A moment bootstrap for the t–J model on the square lattice with diagonal bonds at n = 1/3

Spin-½ electrons move on an infinite two-dimensional lattice, and the operators c are projected so that no site is doubly occupied. The bond vectors, in the lattice basis, are of two types:
  α (sides): (1,0), (0,1), with t = 1, J = 0.5
  β (diagonals): (1,1), (1,−1), with t = −0.5, J = 0.12
Each site has eight bonds.

  H = Σ_bonds [−t T_ij + J(S_i·S_j − (1/4) n_i n_j)],

with T_ij = Σ_σ (c†_iσ c_jσ + h.c.), n_i = n_i↑ + n_i↓ and S_i the spin at i. There are n = 1/3 electrons per site, and e is the ground-state energy per site. Which families of operators raise the lower bound on e most?

Bounds on e are rounded outwards (lower ones down, upper ones up), and a tiny safety margin can shift even round values. Gaps and percentages come from the rounded bounds.

For any operators O_a, the matrix ⟨O_a† O_b⟩ is positive semidefinite. The expectation values (moments) of a ground state averaged over the symmetries of H obey this. So the least energy of all symmetric moments that do, and that have the given density, is a lower bound, which a sum of squares certifies. Sites are named by position, so 10 is the site at (1,0). The equation of motion
  [c↑(11), H] = 0.5 [c↑(00) + c↑(02) + c↑(20) + c↑(22)] − [c↑(01) + c↑(10) + c↑(12) + c↑(21)] − 0.03 [n(00) + n(02) + n(20) + n(22)] c↑(11) + 0.06([S(00) + S(02) + S(20) + S(22)]·σ c(11))↑ − 0.25 n(11) [c↑(00) + c↑(02) + c↑(20) + c↑(22)] + 0.5(S(11)·σ [c(00) + c(02) + c(20) + c(22)])↑ − 0.125 [n(01) + n(10) + n(12) + n(21)] c↑(11) + 0.25([S(01) + S(10) + S(12) + S(21)]·σ c(11))↑ + 0.5 n(11) [c↑(01) + c↑(10) + c↑(12) + c↑(21)] − (S(11)·σ [c(01) + c(10) + c(12) + c(21)])↑
suggests which O to try, with σ the Pauli matrices.

Positive density matrices on single bonds, kept throughout, give e ≥ −2.0001. At that optimum the amplitudes g = ⟨c†_i↑ c_j↑⟩ around a site have Σg² = 8 × 0.1667² ≈ 0.222, above Pauli's limit ⟨n↑⟩(1 − ⟨n↑⟩) = 0.167 × 0.833 ≈ 0.139. Operators are taken from windows: those of radius 0 to 3, counted in bonds, around the sites 00 01 02 10 11 12 20 21 hold 8, 24, 48 and 80 sites. Taking as O every c_i and c†_i in the largest window gives −0.9334. That optimum has Σg² = 4 × 0.0405² + 4 × 0.0786² ≈ 0.031. The site is empty, spin up or spin down with probabilities 0.667, 0.1665 and 0.1665, and Cauchy–Schwarz limits Σg² to 0.667 × 0.1665 ≈ 0.111. With windows of radius 0, 1, 2 and 3 this bound is −1.0001, −0.9712, −0.9462 and −0.9334.

Upper bounds come from trial states. Uncorrelated sites, filled at random, have energy −31/900. A Fermi sea with one fixed spin direction on each site (a net spin of 0.17 per site) gives e ≤ −0.6347. Separate strips holding 13/16 of the bonds, in matrix-product states of bond dimension 50, give e ≤ −0.6077. A gap is the distance from a lower bound to −0.6347, relative to the energy −31/900 + 0.6347 ≈ 0.6003 gained over the uncorrelated sites.

Each round now tries every remaining family and keeps the best. One-site operators fill the window of radius 1, and the others that of radius 0, which has 17 bonds. Here a pair i, j is a bond; a triple i, j, k is any three connected sites; l is two bonds from i; ñ_i = n_i − 2/3. Adjoints and all spin components are included. The 5-site ρ is the density matrix of the sites 00 01 02 10 11. Trials above a size limit were skipped. Each entry is the rise of the rounded lower bound, in percent of the distance 0.2987 from −0.9334 to the upper bound, and 0 stands for anything under 0.05.
family | new moments at first | round 1 | round 2 | round 3 | round 4
{n_i, S_i, c†_i c_j} | 121 | 53.9 | 5.7 | 0 | 0
c_i c_j | 38 | 0 | 0 | 0 | 0
ñ_i c_j | 155 | 26.0 | 7.6 | 1.1 | kept
S_i c_j | 196 | 63.3 | kept | kept | kept
S_i S_j | 41 | 6.9 | 0 | 0 | 0
ñ_i ñ_j c_k | 1010 | 23.4 | 5.4 | not tried | not tried
c_i c_j c_k | 748 | 0 | 0 | 0 | 0
S_i c_l | 254 | 19.9 | 1.3 | 0.7 | 1.1
5-site ρ | 452 | 56.4 | 8.5 | kept | kept
Most of what {n_i, S_i, c†_i c_j} offered in round 1 is also supplied by S_i c_j. Most of what 5-site ρ offered in round 1 is also supplied by S_i c_j.

In the ladder each row adds to those above it. The last columns are some uncertified means at one optimum. Sums and limits use their unrounded values.
added | moments | largest matrix | seconds for this solve alone | lower bound | gap | T_ij on α | S_i·S_j on α | n_i n_j on α | T_ij on β | S_i·S_j on β | Σg² | its Cauchy–Schwarz limit
bonds only | 7 | 2 | <0.1 | −2.0001 | 227% | 0.667 | 0.000 | 0.000 | −0.667 | 0.000 | 0.222 | 0.111
c_i | 49 | 80 | 0.2 | −0.9334 | 50% | 0.162 | −0.189 | 0.252 | −0.315 | −0.132 | 0.031 | 0.111
S_i c_j | 245 | 114 | 0.6 | −0.7442 | 18% | 0.307 | −0.032 | 0.156 | −0.032 | −0.044 | 0.024 | 0.111
5-site ρ | 641 | 114 | 1 | −0.7188 | 14% | 0.322 | −0.029 | 0.097 | −0.003 | −0.043 | 0.026 | 0.111
ñ_i c_j | 793 | 148 | 2 | −0.7155 | 13% | 0.330 | −0.031 | 0.077 | 0.013 | −0.049 | 0.027 | 0.111
S_i c_l | 1082 | 170 | 5 | −0.7121 | 13% | 0.331 | −0.029 | 0.078 | 0.015 | −0.043 | 0.027 | 0.111
A spin with eight neighbours has Σ_j S_i·S_j ≥ −2.5. In the row 'c_i', a site holds a spin with probability 0.333, which allows −0.833, yet the sum is −1.285. The later rows respect this to 0.01.

From the bound −0.7121 after round 4, leaving out c_i costs 0.0406; S_i c_j costs 0.0363; ñ_i c_j costs 0.0046; S_i c_l costs 0.0034; 5-site ρ costs 0.0029.

The gap 0.0774 of the best bound splits among the terms of H by the difference of their uncertified means:
term | coefficient per site | mean in the bound | in the best trial state | part of the gap
T_ij on α bonds | −2 | 0.331 | 0.324 | 0.014
S_i·S_j on α bonds | 1 | −0.029 | 0.021 | 0.050
n_i n_j on α bonds | −0.25 | 0.078 | 0.085 | −0.002
T_ij on β bonds | 1 | 0.015 | 0.013 | −0.002
S_i·S_j on β bonds | 0.24 | −0.043 | 0.028 | 0.017
n_i n_j on β bonds | −0.06 | 0.113 | 0.111 | 0.0001

Result: −0.7121 ≤ e ≤ −0.6347, a gap of 13%.